One electron on the bare nuclei of C₄H₇NO (SMILES O=NC1CCC1)

The 13 nuclei of C₄H₇NO are fixed by this idealized Z-matrix, in bohr and degrees:
O1
N2 O1 2.35
C3 N2 2.75 O1 111.5
C4 C3 2.95 N2 113 O1 −177
C5 C4 2.9 C3 87 N2 −140
C6 C5 2.9 C4 87 C3 26
H7 C3 2.05 N2 114 O1 −47
H8 C4 2.05 C3 115.5 N2 −25
H9 C4 2.05 C3 115.5 N2 104
H10 C5 2.05 C4 116 C3 143
H11 C5 2.05 C4 114 C3 −89
H12 C6 2.05 C3 115.5 N2 24
H13 C6 2.05 C3 115.5 N2 −104
One nonrelativistic electron in ℝ³ has H = −½Δ − Σ Zᵢ/rᵢ in atomic units. We enclose the deepest levels of this ion, C₄H₇NO⁴⁵⁺.

Bounds are rounded outwards (lower ones down, upper ones up). Percentages come from the printed numbers.

Near a nucleus Z, the other 12 attract by Φ + U₁ + U₂ + …, where the multipole Uₗ has the angular mean square (Mₗrˡ)²/(2l+1), so M₁ is the field. Its 1s level should be near e = −Z²/2 − Φ. Distances are shown rounded, but all sums use them unrounded.
O1: Φ = 7/2.35 + 6/4.22 + 6/6.83 + 6/8.04 + 6/5.84 + 1/4.74 + 1/7.35 + 1/7.997 + 1/9.62 + 1/9.03 + 1/6.15 + 1/6.40 ≈ 8.057, so e ≈ −40.057. The fields, 1.3 from N2, 0.34 from C3, 0.18 from C6, 0.13 from C4 and 8 more, combine to M₁ = 2.00; M₂ = 0.614 and M₃ = 0.231.
N2: Φ = 8/2.35 + 6/2.75 + 6/4.75 + 6/6.41 + 6/4.74 + 1/4.04 + 1/5.04 + 1/6.01 + 1/7.88 + 1/7.67 + 1/5.02 + 1/5.999 ≈ 10.286, so e ≈ −34.786. The fields, 1.4 from O1, 0.79 from C3, 0.27 from C6, 0.27 from C4 and 8 more, combine to M₁ = 1.53; M₂ = 0.657 and M₃ = 0.326.
C3: Φ = 8/4.22 + 7/2.75 + 6/2.95 + 6/4.03 + 6/2.91 + 1/2.05 + 2×1/4.26 + 1/5.83 + 1/4.98 + 2×1/4.22 ≈ 11.832, so e ≈ −29.832. The fields, 0.93 from N2, 0.71 from C6, 0.69 from C4, 0.45 from O1 and 8 more, combine to M₁ = 0.911; M₂ = 0.397 and M₃ = 0.257.
C4: Φ = 8/6.83 + 7/4.75 + 6/2.95 + 6/2.9 + 6/3.99 + 1/4.19 + 2×1/2.05 + 1/4.22 + 1/4.18 + 1/4.98 + 1/5.79 ≈ 10.313, so e ≈ −28.313. The fields, 0.71 from C5, 0.69 from C3, 0.38 from C6, 0.31 from N2 and 8 more, combine to M₁ = 1.50; M₂ = 0.247 and M₃ = 0.202.
C5: Φ = 8/8.04 + 7/6.41 + 6/4.03 + 2×6/2.9 + 1/4.96 + 2×1/4.17 + 1/4.19 + 2×1/2.05 + 1/4.20 ≈ 9.849, so e ≈ −27.849. The fields, 0.71 from C4, 0.71 from C6, 0.37 from C3, 0.24 from H10 and 8 more, combine to M₁ = 1.56; M₂ = 0.278 and M₃ = 0.201.
C6: Φ = 8/5.84 + 7/4.74 + 6/2.91 + 6/3.99 + 6/2.9 + 1/4.20 + 1/4.98 + 1/5.78 + 1/4.21 + 1/4.18 + 2×1/2.05 ≈ 10.546, so e ≈ −28.546. The fields, 0.71 from C5, 0.71 from C3, 0.38 from C4, 0.31 from N2 and 8 more, combine to M₁ = 1.47; M₂ = 0.246 and M₃ = 0.204.

Cutting space into disjoint balls and their exterior, with Neumann conditions, lowers every level. For a nucleus alone in a ball of radius d, the slopes of hydrogen's regular s and p solutions at Zd give floors, in units of Z²: O (d = 1) has its first two levels above −0.501×64 and −0.159×64; N (d = 0.8) has its first two levels above −0.503×49 and −0.181×49; C (d = 0.9) has its first two levels above −0.504×36 and −0.183×36; H (d = 0.6) has no level under −2.557. In C3's ball the others attract by at most Σ Z/(distance − 0.9) ≈ 8/3.32 + 7/1.85 + 6/2.05 + 6/3.13 + 6/2.01 + 1/1.15 + 2×1/3.36 + 1/4.93 + 1/4.08 + 2×1/3.32, which rounds up to 16.6. The exterior's potential is harmonic, so it is lowest on some ball's surface. For each ball, here are that attraction, the floors under its first two levels, and the floor under the potential on its surface.
ball | others | first | second | surface
O1 | 11.4 | −43.5 | −21.6 | −19.4
N2 | 13.9 | −38.6 | −22.8 | −22.7
C3 | 16.6 | −34.8 | −23.2 | −23.3
C4 | 14.2 | −32.4 | −20.8 | −20.9
C5 | 13.6 | −31.8 | −20.2 | −20.3
C6 | 14.5 | −32.7 | −21.1 | −21.2
H7 (the worst H) | 14.1 | −16.7 | – | −15.8
So at most 6 levels lie under ρ = −23.3, set by C3's surface, and the ground energy is at least −43.5, against −1058 for the united atom.

With that count, Temple's lower bound lies about σ²/(−23.3 − e) under the energy of a trial function with variance σ². A plain 1s has σ² ≈ M₁²/Z² + 9M₂²/2Z⁴ + 45M₃²/Z⁶. The factor 1 + Σ Uₗ(1/(lZ²) + r/((l+1)Z)), over l ≤ L, cancels those multipoles and gains about 9M₁²/4Z⁴ + 15M₂²/2Z⁶ + 525M₃²/8Z⁸.
O1: σ² ≈ 2.00²/64 + 0.614²/910 + 0.231²/5825 ≈ 0.063, and with every remainder bounded it is at most 0.064, costing 0.064/16.8 = 0.0038. Polarizing gains 0.0022 + 1.1×10⁻⁵ + 2.1×10⁻⁷, and leaves σ² ≤ 0.00063, 5.4×10⁻⁵, 4.0×10⁻⁵ for L = 1, 2, 3.
N2: σ² ≈ 1.53²/49 + 0.657²/534 + 0.326²/2614 ≈ 0.049, and with every remainder bounded it is at most 0.049, costing 0.049/11.5 = 0.0043. Polarizing gains 0.0022 + 2.8×10⁻⁵ + 1.2×10⁻⁶, and leaves σ² ≤ 0.00089, 9.7×10⁻⁵, 4.3×10⁻⁵ for L = 1, 2, 3.
C3: σ² ≈ 0.911²/36 + 0.397²/288 + 0.257²/1037 ≈ 0.024, and with every remainder bounded it is at most 0.024, costing 0.024/6.53 = 0.0037. Polarizing gains 0.0014 + 2.5×10⁻⁵ + 2.6×10⁻⁶, and leaves σ² ≤ 0.00063, 0.00011, 2.6×10⁻⁵ for L = 1, 2, 3.
C4: σ² ≈ 1.50²/36 + 0.247²/288 + 0.202²/1037 ≈ 0.063, and with every remainder bounded it is at most 0.064, costing 0.064/5.01 = 0.013. Polarizing gains 0.0039 + 9.8×10⁻⁶ + 1.6×10⁻⁶, and leaves σ² ≤ 0.00059, 0.00019, 0.00014 for L = 1, 2, 3.
C5: σ² ≈ 1.56²/36 + 0.278²/288 + 0.201²/1037 ≈ 0.068, and with every remainder bounded it is at most 0.069, costing 0.069/4.55 = 0.015. Polarizing gains 0.0042 + 1.2×10⁻⁵ + 1.6×10⁻⁶, and leaves σ² ≤ 0.00073, 0.00021, 0.00017 for L = 1, 2, 3.
C6: σ² ≈ 1.47²/36 + 0.246²/288 + 0.204²/1037 ≈ 0.060, and with every remainder bounded it is at most 0.061, costing 0.061/5.25 = 0.012. Polarizing gains 0.0038 + 9.7×10⁻⁶ + 1.6×10⁻⁶, and leaves σ² ≤ 0.00056, 0.00018, 0.00013 for L = 1, 2, 3.

Lehmann's method treats the 6 functions together: if (H−λ)(H−ρ) is negative on the span of m of them, m levels lie between λ and ρ. Terms between sites are bounded by Cauchy–Schwarz. This and Ritz's upper bounds take 0.9 s of interval arithmetic. The table has each level's enclosure without polarization, its widths before rounding as L grows, and the best enclosure.
level | near | L=0 | widths at L=1, 2, 3 | best | width/Φ
1 | O1 | [−40.0607, −40.0568] | 4×10⁻⁵, 3×10⁻⁶, 2×10⁻⁶ | [−40.059083, −40.059080] | 4×10⁻⁵%
2 | N2 | [−34.7906, −34.7862] | 8×10⁻⁵, 8×10⁻⁶, 3×10⁻⁶ | [−34.788493, −34.788489] | 4×10⁻⁵%
3 | C3 | [−29.8353, −29.8315] | 0.0001, 2×10⁻⁵, 4×10⁻⁶ | [−29.833032, −29.833027] | 4×10⁻⁵%
4 | C6 | [−28.558, −28.545] | 0.0001, 3×10⁻⁵, 2×10⁻⁵ | [−28.54949, −28.54945] | 0.0004%
5 | C4 | [−28.326, −28.312] | 0.0001, 3×10⁻⁵, 3×10⁻⁵ | [−28.31681, −28.31678] | 0.0003%
6 | C5 | [−27.865, −27.849] | 0.0002, 4×10⁻⁵, 3×10⁻⁵ | [−27.85375, −27.85371] | 0.0004%

The C levels spread over at least 1.97, from C3 up to C5. To more digits C5's e is in [−27.8494648, −27.8494647], so level 6 lies between 0.00424 and 0.00429 below it. The balls' −43.5 was 8.6% too low.